Magnetization steps of spins 1/2 on a polyhedron of 12 triangles and 6 quadrilaterals

All 14 sites have spin s = 1/2. H = Σ J Sᵢ·Sⱼ over 30 bonds:
J = 1 on the path 1–2–…–14, 1–4, 1–5, 2–4, 2–7, 2–10, 3–10, 4–13, 5–7, 5–12, 5–14, 6–9, 7–9, 8–10, 9–12, 10–13, 11–13, 12–14
Bound the lowest energy E(S) of each total spin. With M the total Sᶻ, which M are provably the ground state's in H − hM?

Bounds on E(S) are rounded outwards (lower ones down, upper ones up), and the largest ε is rounded up. Gaps, steps and percentages come from the printed numbers.

The polarized state has E(7) = 30×0.25 = 7.5. A magnon Σ uᵢS⁻ᵢ lowers this by ε if εuᵢ = Σⱼ J sⱼ(uᵢ − uⱼ). Here Σⱼ J sⱼ is 1.5 on {1,3,6,8,11,14}, 2.5 on {2,4,7,9,12,13} and 3 on {5,10}, which leads to ε(ε − 3/2)²(ε − 5/2)³(ε − 7/2)(ε² − 4ε + 5/2)²(ε³ − 8ε² + (75/4)ε − 12) = 0. The largest ε is the top root of ε³ − 8ε² + (75/4)ε − 12, just under 4.2595. Magnons are bosons whose hard cores and SᶻSᶻ repulsion (J > 0) only raise the energy, so E(7 − k) ≥ 7.5 − 4.2595k, and ε is the saturation field.

For S = 3, split H − 2.2M into solvable pieces and their symmetry images, whose minima add up to a lower bound. S(A) sums the spins on the sites A, and a ⊗ b → c gives the sizes of two spins and of their sum. M′ is a piece's own M:
  0.2 S₁·S₂ − 0.2M′ is least at 1/2 ⊗ 1/2 → 0: 0.2×(−0.75) − 0.2×0 = −0.15; likewise S₃·S₄, S₆·S₉, S₇·S₈, S₁₁·S₁₂ and S₁₃·S₁₄
  0.2 S₂·S(1,3) − 0.3M′ is least at 1/2 ⊗ 1 → 1/2: 0.2×(−1) − 0.3×(1/2) = −0.35; likewise S₄·S(1,3), S₇·S(6,8), S₉·S(6,8), S₁₂·S(11,14) and S₁₃·S(11,14)
  0.2 S₂·S(4,7,10) is least at 1/2 ⊗ 3/2 → 1: 0.2×(−1.25) = −0.25 [6 images]
  0.2 S₅·S(1,6,14) − 0.4M′ is least at 1/2 ⊗ 3/2 → 1: 0.2×(−1.25) − 0.4×1 = −0.65; likewise S₁₀·S(3,8,11)
  0.15 S(1,2,4)² − 0.4M′ is least at spin 1/2: 0.15×0.75 − 0.4×(1/2) = −0.0875; likewise S(2,3,4)², S(6,7,9)², S(7,8,9)², S(11,12,13)² and S(12,13,14)²
  0.25 S(1,4,5)² − 0.3M′ is least at spin 1/2: 0.25×0.75 − 0.3×(1/2) = 0.0375; likewise S(2,3,10)², S(5,6,7)², S(5,12,14)², S(8,9,10)² and S(10,11,13)²
  0.3 S(1,7)·S(2,5) − 0.3M′ is least at 1 ⊗ 1 → 0: 0.3×(−2) − 0.3×0 = −0.6 [6 images]
Bonds in several pieces get their full J: 2×0.3 + 2×0.2 = 1 on 1–2, 2–4, 2–7; 0.5 + 0.3 + 0.2 = 1 on 1–4, 1–5, 2–10 (and bonds equivalent by symmetry). The pieces' fields total 2×0.4 + 4×0.3 + 0.2 = 2.2 on 1, 2, 3, 4, 6, 7, 8, 9, 11, 12, 13, 14; 0.4 + 6×0.3 = 2.2 on 5, 10. Subtract the squares' s(s+1) terms, 5.4. The sum is −6×0.15 − 6×0.35 − 6×0.25 − 2×0.65 − 6×0.0875 + 6×0.0375 − 6×0.6 − 5.4 = −15.1, so at M = S, E(S) ≥ −15.1 + 2.2S.

A moment bound minimizes ⟨H⟩ requiring only ⟨O†O⟩ ≥ 0 for spin polynomials O of a given degree, and that S² acts as S(S+1) in the moments used. From degree 2 it also uses two facts about a sector's lowest state: ⟨[H, Sᵢ·Sⱼ×Sₖ]⟩ = 0, and ⟨[O, [H, O]]⟩ ≥ 0 for O = Σ c Sᵢ·Sⱼ. At S = 3 the sizes are 19 (<0.1 s) and 551 (0.8 s) moments. Certified bounds on E(S), with the pieces retuned for each S:
S | multiplets | magnons ≥ | pieces ≥ | degree 1 ≥ | degree 2 ≥ | trial ≤
6 | 13 | 3.240 | 3.050 | −6.892 | 3.240 | 3.241
5 | 77 | −1.019 | −1.400 | −9.536 | −0.514 | −0.462
4 | 273 | −5.279 | −5.197 | −11.443 | −3.403 | −3.266
3 | 637 | −9.538 | −8.474 | −12.658 | −5.527 | −5.365
2 | 1001 | −13.798 | −9.480 | −13.273 | −6.770 | −6.512
1 | 1001 | −18.057 | −9.500 | −13.503 | −7.372 | −7.095
0 | 429 | −22.317 | −9.500 | −13.600 | −7.591 | −7.471

Relative to the spectrum's width, about 7.5 + 7.471 = 14.971, the worst gaps to the trial energies are 99.2% for magnons (at S = 0), 21% for pieces (at S = 3), 68% for degree 1 (at S = 6) and 1.9% for degree 2 (at S = 1).

M = S is lowest wherever its trial energy − hS is below the lower bound − hS′ of every other spin S′. That proves these steps below saturation:
  M = 0 between h = 0 and −7.372 + 7.471 = 0.099
  M = 2 between h = −6.512 + 7.372 = 0.86 and −5.527 + 6.512 = 0.985
  M = 3 between h = −5.365 + 6.77 = 1.405 and −3.403 + 5.365 = 1.962
  M = 4 between h = −3.266 + 5.527 = 2.261 and −0.514 + 3.266 = 2.752
  M = 5 between h = −0.462 + 3.403 = 2.941 and 3.24 + 0.462 = 3.702
  M = 6 between h = 3.241 + 0.514 = 3.755 and 7.5 − 3.241 = 4.259
The widest of these, at 5/7 of the full M, spans 18% of the saturation field. The table leaves M = 1 undecided.